Lehmann's bounds on three ¹Σ⁺ levels of BeHeH⁵⁺ (line, R = 1 bohr)

Two electrons move in the continuum around fixed nuclei: He, Be and H lie on a line in that order, with spacing R, where R = 1. In atomic units Ĥ = h₁ + h₂ + 1/r₁₂, with h = −∇²/2 − 2/r_He − 4/r_Be − 1/r_H. Energies omit the nuclear repulsion, 4/1 + 8/1 + 2/2 = 13. The point group is C∞v, of whose rotations about the z axis only multiples of 45° are used to sort the states. In the sector ¹Σ⁺ (totally symmetric), the levels are E₀ ≤ E₁ ≤ …, with each multiplet counted once. Enclose the lowest few together.

Energy bounds are rounded outwards (lower ones and ρ down, upper ones up), and certified gaps are rounded up. Heights above E₀ and their percentages come from the printed bounds.

The states of h below −1.98 are counted by the eigenvalues above 1 of its Birman–Schwinger kernel. Expanding that in 1518 Sturmians, with a bound on the rest, shows that eigenvalue number 15 is at most 0.941, so there are only 14: 6×σ + 3×π + δ. Gaussian orbitals |i⟩ approximate those, and 4×σ + 2×π more, marked °, allow for correlation. Bounds on their residuals prove h ≥ Σ eᵢ|i⟩⟨i| − 1.98(1 − P), where P projects on all 22. These are the main ones used below, with their radius about the centre of charge, their mean inverse distance from each kind of centre (which shows where they sit) and their e:

orbital | √⟨r²⟩ | ⟨1/r_He⟩ | ⟨1/r_Be⟩ | ⟨1/r_H⟩ | e
1σ | 0.453 | 1.04 | 3.98 | 0.99 | −11.025
2σ | 0.987 | 2.24 | 1.23 | 0.66 | −5.995
3σ | 1.30 | 0.66 | 1.25 | 1.52 | −4.406
4σ | 1.5 | 0.92 | 0.85 | 0.79 | −3.076
5σ | 2.1 | 0.83 | 0.68 | 0.47 | −2.596
6σ | 2.6 | 0.40 | 0.63 | 0.64 | −2.132
7σ° | 1.5 | 1.71 | 1.23 | 1.02 | −1.195

Without repulsion a configuration has its bare energy, the sum of its e. A state with an electron outside P is only known to lie above −11.025 − 1.98 = −13.005, a ceiling on every bound from these orbitals. Bazley's projection restores part of the repulsion: by Cauchy–Schwarz, 1/r₁₂ is at least the operator that is (Q r₁₂ Q)⁻¹ on a set Q of configurations and 0 elsewhere, so that replacement lowers every level.

Alone in Q, a configuration is lifted by 1/⟨r₁₂⟩, which is less than its true ⟨1/r₁₂⟩, while the others stay at their bare energies. The lowest few are:

sector | configuration | bare | ⟨r₁₂⟩ | bare + 1/⟨r₁₂⟩ | ⟨1/r₁₂⟩
¹Σ⁺ | (1σ)² | −11.025 − 11.025 = −22.050 | 0.5515 | −20.24 | 2.48
¹Σ⁺ | 1σ 2σ | −11.025 − 5.995 = −17.020 | 1.024 | −16.04 | 1.27
¹Σ⁺ | 1σ 3σ | −11.025 − 4.406 = −15.431 | 1.196 | −14.59 | 1.18
¹Σ⁺ | 1σ 4σ | −11.025 − 3.076 = −14.101 | 1.467 | −13.42 | 0.842
¹Σ⁺ | 1σ 5σ | −11.025 − 2.596 = −13.621 | 2.040 | −13.13 | 0.684
¹Σ⁺ | 1σ 6σ | −11.025 − 2.132 = −13.157 | 2.403 | −12.74 | 0.599
¹Σ⁺ | 1σ 7σ° | −11.025 − 1.195 = −12.220 | 1.392 | −11.50 | 1.14

That projection supplies a ρ ≤ Eₙ. Take the lowest n Ritz functions ψ of K correlated Gaussians, with upper bounds λ and residuals r = (Ĥ − λ)ψ. If their matrix of (Ĥ − x)(Ĥ − ρ) has k negative eigenvalues, then at least k levels lie between x and ρ, so Eₙ₋ₖ > x. That is Lehmann's bound. Even with half its kinetic energy, h is certified to stay above −21. So with T the electrons' kinetic energy and any s > 0, Ĥ + c ≥ (T + s)/2 for c = 42 + s/2. Dividing the product by Ĥ + c gives a weighted bound, in which (ρ + c)μ takes the place of ‖r‖² when x is near λ, for a certified μ ≥ 2⟨r|(T + s)⁻¹|r⟩. For comparison, "one by one" estimates the gap from applying that to single functions from the top down, each taking as its ρ the better of the result for the level above and Bazley's bound on it.

¹Σ⁺ has 10·11/2 (σ⊗σ) + 5·6/2 (π⊗π) + 1·2/2 (δ⊗δ) = 71 configurations. With Q made from the lowest orbitals:

orbitals | size of Q | E₀ ≥ | E₁ ≥ | E₂ ≥ | E₃ ≥
1 | 1 | −20.237 | −17.020 | −15.431 | −14.101
2 | 3 | −20.207 | −16.009 | −15.431 | −14.101
3 | 6 | −20.153 | −16.008 | −14.543 | −14.101
5 | 7 | −20.146 | −16.007 | −14.539 | −14.101
8 | 13 | −20.141 | −15.999 | −14.535 | −13.621
14 | 28 | −20.117 | −15.963 | −14.500 | −13.408
18 | 47 | −20.097 | −15.921 | −14.489 | −13.367
22 | 71 | −19.927 | −15.865 | −14.395 | −13.358

Take n = 3, ρ = −13.358, s = 10 and c = 47. In brackets is each Ritz value's gap to its weighted lower bound, with both rounded outwards:

K | λ₀ | λ₁ | λ₂ | seconds
12 | −19.636 (2.041) | −15.634 (4.980) | −14.156 (4.866) | 0.7
24 | −19.710 (0.178) | −15.761 (1.722) | −14.271 (2.697) | 1.4
48 | −19.720 (0.046) | −15.798 (0.220) | −14.321 (0.641) | 3.1
96 | −19.7238 (0.0054) | −15.804 (0.027) | −14.329 (0.069) | 8.9
192 | −19.72420 (0.00052) | −15.8052 (0.0028) | −14.3303 (0.0079) | 31
384 | −19.724236 (0.000069) | −15.80531 (0.00034) | −14.33046 (0.00095) | 120

At K = 384, the certified gaps compare with the estimates from the matrix's diagonal alone:

level | ‖r‖²/(ρ − λ) | unweighted gap | μ(ρ + c)/(ρ − λ) | weighted gap | one by one
E₀ | 1.66/6.366236 ≈ 0.26 | 0.27 | 1.29×10⁻⁵·33.642/6.366236 ≈ 6.8×10⁻⁵ | 0.000069 | 0.00010
E₁ | 1.78/2.44731 ≈ 0.73 | 0.75 | 2.37×10⁻⁵·33.642/2.44731 ≈ 0.00033 | 0.00034 | 0.00053
E₂ | 1.42/0.97246 ≈ 1.5 | 1.5 | 2.72×10⁻⁵·33.642/0.97246 ≈ 0.00094 | 0.00095 | 0.00094

level | leading configurations (uncertified) | best enclosure | height above E₀
E₀ | (1σ)² 98% | [−19.724305, −19.724236] | —
E₁ | 1σ 2σ 97% | [−15.80565, −15.80531] | [3.918586, 3.918995] (±0.0052%)
E₂ | 1σ 3σ 95% | [−14.33141, −14.33046] | [5.392826, 5.393845] (±0.0094%)